Adsorption–desorption dynamics of a lattice gas with excluded distances

Each site of an infinite chain is empty (0) or holds a particle (1). There may be no pair of particles at distance 2. A configuration's weight has a factor 1/2 for each particle and 3 for each pair of particles at distance 1. A particle leaves at rate 1, and an empty site fills at the rate new weight/old weight. Bound the generator's gap Δ in equilibrium.

All bounds are rounded outwards (lower ones down, upper ones up). The percentage width comes from the printed bounds, as does the percentage after “at least”, which is rounded down.

Minus the generator is H = Σhᵢ, where hᵢ flips site i (the dot), and is a projector times the sum g of its two rates:
context | 0 → 1 | 1 → 0 | g
00·00 | 1/2 | 1 | 3/2
00·10 01·00 | 3/2 | 1 | 5/2
Elsewhere its value is forced.
The moves connect all fillings of 3 or more sites, so only constants are invariant.

Path coupling gives Δ ≥ κ if a one-site difference between two copies always heals faster, by κ, than it spreads. It spreads to a neighbour at the difference of that neighbour's two flip rates. The worst contexts, one for each net rate:
context | healing rate | spreading rates at offsets −2,−1,1,2 | net
0000·1000 | 5/2 | 1/2, 0, 0, 3/2 | 1/2
0000·0011 | 3/2 | 1/2, 1, 0, 0 | 0
0001·0010 | 5/2 | 3/2, 0, 0, 3/2 | −1/2
0000·0001 | 3/2 | 1/2, 1, 1, 0 | −1
0000·0000 | 3/2 | 1/2, 1, 1, 1/2 | −3/2
So it fails.

On 2 free sites (in parentheses) between fixed ones, the nonzero blocks of H are
00(00,01,10,11)00: [[2,−1,−1,0], [−2,5,0,−3], [−2,0,5,−3], [0,−2,−2,4]]/2, characteristic polynomial x(2x − 5)(2x² − 11x + 11), eigenvalues 0, (11 − √33)/4, 5/2, (11 + √33)/4
00(00,10)01 (and 1 more with this spectrum): [[1,−1], [−2,2]]/2, eigenvalues 0, 3/2
00(00,01)10 (and 3 more with this spectrum): [[3,−3], [−2,2]]/2, eigenvalues 0, 5/2

On 3 free sites, the nonzero blocks of H are
00(000,001,010,011,100,110)00: [[3,−1,−1,0,−1,0], [−2,5,0,−3,0,0], [−2,0,8,−3,0,−3], [0,−2,−2,4,0,0], [−2,0,0,0,5,−3], [0,0,−2,0,−2,4]]/2, characteristic polynomial x(x − 1)(2x − 7)(4x³ − 40x² + 119x − 104), eigenvalues 0, 1, 1.58, 3.08, 7/2, …
00(000,010,100,110)01 (and 1 more with this spectrum): [[2,−1,−1,0], [−2,5,0,−3], [−2,0,5,−3], [0,−2,−2,4]]/2, characteristic polynomial x(2x − 5)(2x² − 11x + 11), eigenvalues 0, (11 − √33)/4, 5/2, (11 + √33)/4
00(000,001,100)10 (and 1 more with this spectrum): [[4,−3,−1], [−2,2,0], [−2,0,2]]/2, eigenvalues 0, 1, 3
00(000,100)11 (and 2 more with this spectrum): [[1,−1], [−2,2]]/2, eigenvalues 0, 3/2
01(000,100)01 (and 3 more with this spectrum): [[3,−3], [−2,2]]/2, eigenvalues 0, 5/2
01(000,001,100)10: [[6,−3,−3], [−2,2,0], [−2,0,2]]/2, eigenvalues 0, 1, 4

A short certificate, checked exactly, is M = 0.2{h₁,h₂} + 0.3{h₂,h₃} + 0.3{h₃,h₄} + 0.2{h₄,h₅} + 0.49{h₁,h₃} + 0.03{h₂,h₄} + 0.48{h₃,h₅} + 0.5{h₁,h₄} + 0.5{h₂,h₅} + {h₁,h₅} + ΣᵢΣ_P aᵢ(P) g(P) Pᵢ ≥ 0, where h = Σg(P) P, with one projector P for each context:
context | g | a₁, a₂, a₃, a₄, a₅ | g − Σa
00·00 | 3/2 | 0.2, 0.17, 0.4, 0.17, 0.22 | 0.34
00·10 | 5/2 | 0.53, 0, 1.13, 0, 0.5 | 0.34
01·00 | 5/2 | 0.5, 0, 1.1, 0.02, 0.54 | 0.34
The anticommutators have total weight 1 at each distance up to 4, as in H², and farther terms commute and have products ≥ 0. So the translates of M add up to at most H² − 0.34H, and Δ ≥ 0.34.

The transfer matrix on 00, 01, 10, 11 is [[2,1,0,0], [0,0,2,3], [2,0,0,0], [0,0,2,0]]/2. From 4x⁴ − 4x³ − 2x − 3 = 0 its top eigenvalue is 1.469, with left vector (1, 0.3405, 0.4686, 0.3477) and right (1, 0.9372, 0.6809, 0.4636). Unrounded, these give P(000) = 0.378, P(001) = 0.177, P(010) = 0.088, P(011) = 0.090, P(100) = 0.177, P(110) = 0.090.

Upper bounds. A test function Σₓe^(ikx)uₓ gives Δ ≤ f/S, its Dirichlet form over its variance, per site. Below, [w] is 1 where the string w occurs and 0 elsewhere. For u = [0] at k = π/2, f sums probability × rate × |change|² over one direction of each move that contributes: (1→0) 0.2669 × 1 × 1. S is the Fourier sum of the covariances at all distances, and both come from unrounded values. The best few distinct bounds from each length of string, with k the best multiple of π/2 or π/3 for each u:
u | mean | covariance at distance 0, 1, … | k | S | f | Δ ≤
[0] | 0.733 | 0.196, 0.0184, −0.0713 | π/2 | 0.4102 | 0.2669 | 0.651
[00] | 0.556 | 0.247, 0.0696, −0.0512 | π/2 | 0.3984 | 0.3547 | 0.891
[01] | 0.177 | 0.146, −0.0314, −0.0314 | π/2 | 0.256 | 0.267 | 1.05
[000] | 0.378 | 0.235, 0.114, 0.0323 | π/3 | 0.409 | 0.530 | 1.30
[001] | 0.177 | 0.146, −0.0314, −0.0314 | π/2 | 0.256 | 0.267 | 1.05
[1001] | 0.0566 | 0.0534, −0.00320, −0.00320, 0.00573 | π/2 | 0.07802 | 0.1132 | 1.46
Optimizing u on 3, 4, 5, 7, 9 sites (2, 3, 6, 15, 40 parameters, 0.05 s) gives Δ ≤ 0.622, 0.614, 0.5837, 0.5828, 0.5827 at k = 11π/24.

Lower bounds. Let εₘ be the least nonzero level of m consecutive terms with the worst fixed boundary. Terms more than 2 apart commute, so their products are ≥ 0, and ‖h‖ ≤ 5/2. Squaring the block and adding its translates, as Knabe did, then gives Δ ≥ (mεₘ − 2² × 5/2)/(m − 2), which no length below makes positive. More flexibly, a semidefinite program makes Σᵢⱼhᵢhⱼ/(m − |i − j|) − γΣhᵢ/m + Y⊗1 − 1⊗Y ≥ 0 on the block, where Y acts on the excited states of m − 1 terms, within each class of strings that they connect. Over all translates Y cancels and only distant products are missing, so H² ≥ γH and Δ ≥ γ.
m | largest matrix | εₘ ≥ | that boundary | unknowns in Y | γ | seconds
3 | 6 | 1 | 00…00 | 12 | fails (≈ −0.16) | 0.02
4 | 9 | 0.8337 | 00…00 | 43 | 0.0192 | 0.05
5 | 15 | 0.8328 | 00…00 | 130 | 0.486 | 0.08
6 | 25 | 0.7369 | 00…00 | 371 | 0.528 | 0.1
7 | 40 | 0.7369 | 00…01 | 1020 | 0.5754 | 0.5
8 | 64 | 0.6937 | 00…00 | 2754 | 0.5808 | 4
9 | 104 | 0.6937 | 00…01 | 7344 | 0.5815 | 47

What mattered at m = 7. Each version of that inequality is limited by a worst block state (uncertified), whose products at distance 0, 1, … add up to about the best γ, in units of its energy. With Y = 0 it has 16, <1, 34, <1, 34, <1, 16% of its energy on successive terms, whereas Y forces equal shares.
version | % of its energy in the leading contexts | products by distance | γ
Y = 0 | 00·00: 37.0, 00·10: 31.5, 01·00: 31.5 | 2.130, −0.030, −1.943, 0.017, 0.106, 0.0004, ≈0 | 0.280
no products beyond distance 2 | 00·00: 38, 00·10: 31, 01·00: 31 | 2.123, −0.084, −1.786 | 0.252
full | 00·00: 40, 00·10: 30, 01·00: 30 | 2.103, −0.100, −1.552, 0.031, 0.092, 0.001, 0.001 | 0.5754

So 0.5815 ≤ Δ ≤ 0.5827, a width of 0.21% of the upper bound. The level ε₉ exceeds Δ by at least 19%.